Barta bounds for the 9iφ level of AlHe¹⁴⁺ at R = 4

An electron in ℝ³ has H = −½Δ − 13/r_A − 2/r_B in atomic units, with A and B fixed 4 apart. With ξ = (r_A+r_B)/4 and η = (r_B−r_A)/4, 9iφ is ρ³e^(3iφ)f(ξ)g(η), in cylindrical ρ and φ, where f has 2 nodes and g has 3 nodes. We enclose its energy E without any integral.

Bounds are rounded outwards (lower ones down, upper ones up). Gaps come from the printed bounds.

For E = −(1/8)p², 2r_Ar_B(H−E) acts on fg as the sum of
X = −(ξ²−1)∂² − 8ξ∂ + p²(ξ²−1) − 60ξ and Y = −(1−η²)∂² + 8η∂ + p²(1−η²) − 44η.
X's third eigenvalue α and Y's fourth β grow with p and cancel at 9iφ, so α + β ≥ 0 at some p proves E ≥ −(1/8)p². Barta's inequality, applied between the nodes, keeps them within the ranges of Xf/f and Yg/g for trial functions with the right numbers of nodes. These ratios have poles unless Xf and Yg vanish at the nodes.

From below, take p = 3.32, t = (ξ−1)/(ξ+1) in [0,1), and f = (ξ+1)^(5.0362) e^(−3.32ξ)h(t). Then Xf/f has the term (6.64×9.0362 − 60)ξ ≥ 0.000368, and the rest is −53.5852 − 40.4719t − [t(1−t)²h″ + (4 − 5.2076t − 12.0724t²)h′]/h. Put h = (t−0.30851)(t−0.49755)exp(∫v dt) with v ≈ 1.1932 − 0.3923t, which makes Xf vanish at 0.30851 and 0.49755. That makes the rest
−37.3529 − 3.3809t + 8.0822t² − 6.2239t³ + 1.2438t⁴ − 0.1539t⁵,
whose turning and end values are −37.3529 at t = 0, −37.7987 at 0.31, −37.6101 at 0.77 and −37.7856 at 1. Adding the ξ term's 0.000368, α ≥ −37.799.
Put g = (η+0.0407)(η−0.4413)(η−0.768)exp(∫v dη) with v = ℓ + (η+0.0407)(η−0.4413)(η−0.768)(0.011), where ℓ ≈ 3.1512 + 0.0728η − 0.0256η² has the least degree that makes Yg vanish at −0.0407, 0.4413 and 0.768. Then Yg/g = 11.0224 − 44η − 11.0224η² − (1−η²)(10.0069 + 0.4021η − 0.2035η² + 0.0635η³ + 0.0032η⁴ − 0.0008η⁵ + 0.0001η⁶) + 8η(3.1513 + 0.0760η − 0.0384η² + 0.011η³) − (−37.0684 − 19.2420η − 0.3174η² + 0.2050η³ − 0.066η⁴), the last bracket coming from differentiating the factor (η+0.0407)(η−0.4413)(η−0.768). That is
38.0839 + 0.0505η + 0.1135η² − 0.1739η³ − 0.0527η⁴ + 0.0643η⁵ + 0.0030η⁶ − 0.0008η⁷ + 0.0001η⁸,
whose turning and end values are 38.2078 at η = −1, 38.0794 at −0.17, 38.1158 at 0.59 and 38.0879 at 1. So β ≥ 38.079, α + β ≥ 0.28, and E ≥ −(1/8)(3.32)² ≥ −1.3778. Here and below, coefficients are shown rounded, but each step and value uses the exact ones.

From above, take p = 3.3, and f = (ξ+1)^(5.09) e^(−3.3ξ)h(t). Then Xf/f has the term (6.6×9.09 − 60)ξ ≤ −0.006, and the rest is −53.954 − 41.1781t − [t(1−t)²h″ + (4 − 5.02t − 12.18t²)h′]/h. Put h = (t−0.3129)(t−0.5012)exp(∫v dt) with v ≈ 1.3198 − 0.6239t, which makes Xf vanish at 0.3129 and 0.5012. That makes the rest
−38.4689 − 1.5057t + 7.5723t² − 9.9044t³ + 2.4253t⁴ − 0.3892t⁵,
whose turning and end values are −38.4689 at t = 0, −38.5578 at 0.13, −38.4227 at 0.46 and −40.2707 at 1. Adding the ξ term's −0.006, α ≤ −38.428.
Put g = (η+0.041)(η−0.441)(η−0.768)exp(∫v dη) with v = ℓ + (η+0.041)(η−0.441)(η−0.768)(0.007), where ℓ ≈ 3.1485 + 0.0499η + 0.0143η² has the least degree that makes Yg vanish at −0.041, 0.441 and 0.768. Then Yg/g = 10.89 − 44η − 10.89η² − (1−η²)(9.9658 + 0.3391η + 0.0622η² + 0.0447η³ + 0.0008η⁴ + (9×10⁻⁵)η⁵ + (5×10⁻⁵)η⁶) + 8η(3.1486 + 0.0519η + 0.0061η² + 0.007η³) − (−37.1120 − 18.9771η − 0.2948η² − 0.0530η³ − 0.042η⁴)
= 38.0363 − 0.1730η − 0.2764η² + 0.3963η³ + 0.1594η⁴ + 0.0446η⁵ + 0.0007η⁶ + (9×10⁻⁵)η⁷ + (5×10⁻⁵)η⁸,
whose turning and end values are 37.6520 at η = −1, 38.0571 at −0.22, 37.9403 at 0.54 and 38.1881 at 1. So β ≤ 38.189, α + β ≤ −0.239, and E ≤ −(1/8)(3.3)² ≤ −1.3612.

At p = 3.32, α's floor −37.799 becomes −41.35 with the node 0.30851 at 0.29851, −80.13 with the node 0.30851 at 0.31851, −105.25 with the node 0.49755 at 0.48755 and −42.48 with the node 0.49755 at 0.50755. At p = 3.32, β's floor 38.079 becomes 30.68 with the node −0.0407 at −0.0907, −14.89 with the node −0.0407 at 0.0093, −73.37 with the node 0.4413 at 0.3913, 8.14 with the node 0.4413 at 0.4913, −26.10 with the node 0.768 at 0.718, −91.09 with the node 0.768 at 0.818 and 37.99 without the coefficient 0.011. Without (ξ+1)^(5.0362), Xf/f would fall like −33.44ξ and give no bound.

Tuning p, the nodes and the polynomials in the two exponents, of the listed degrees in t and η, gives these bounds on E. It starts from a fit to the finite-difference results below. The slack is how far the floors lie under α and β at the true p.
degrees | lower | upper | gap/(−E) | slack under α, β | time
2, 3 | −1.3728 | −1.3691 | 0.27% | 0.09, 0.03 | 0.1 s
2, 4 | −1.3723 | −1.3692 | 0.23% | 0.09, 0.003 | 0.1 s
3, 5 | −1.37069 | −1.37025 | 0.032% | 0.002, 0.0004 | 0.2 s
3, 6 | −1.37068 | −1.37025 | 0.031% | 0.002, 4×10⁻⁵ | 0.2 s
4, 7 | −1.370647 | −1.370621 | 0.0019% | 0.0007, 6×10⁻⁶ | 0.2 s
5, 9 | −1.3706335 | −1.3706297 | 0.00028% | 3×10⁻⁵, <10⁻⁶ | 0.2 s

Finite differences, uncertified, give E ≈ −1.37063 and α = −β ≈ −38.06, with f vanishing at t ≈ 0.310 and 0.499 and g vanishing at η ≈ −0.041, 0.441 and 0.768.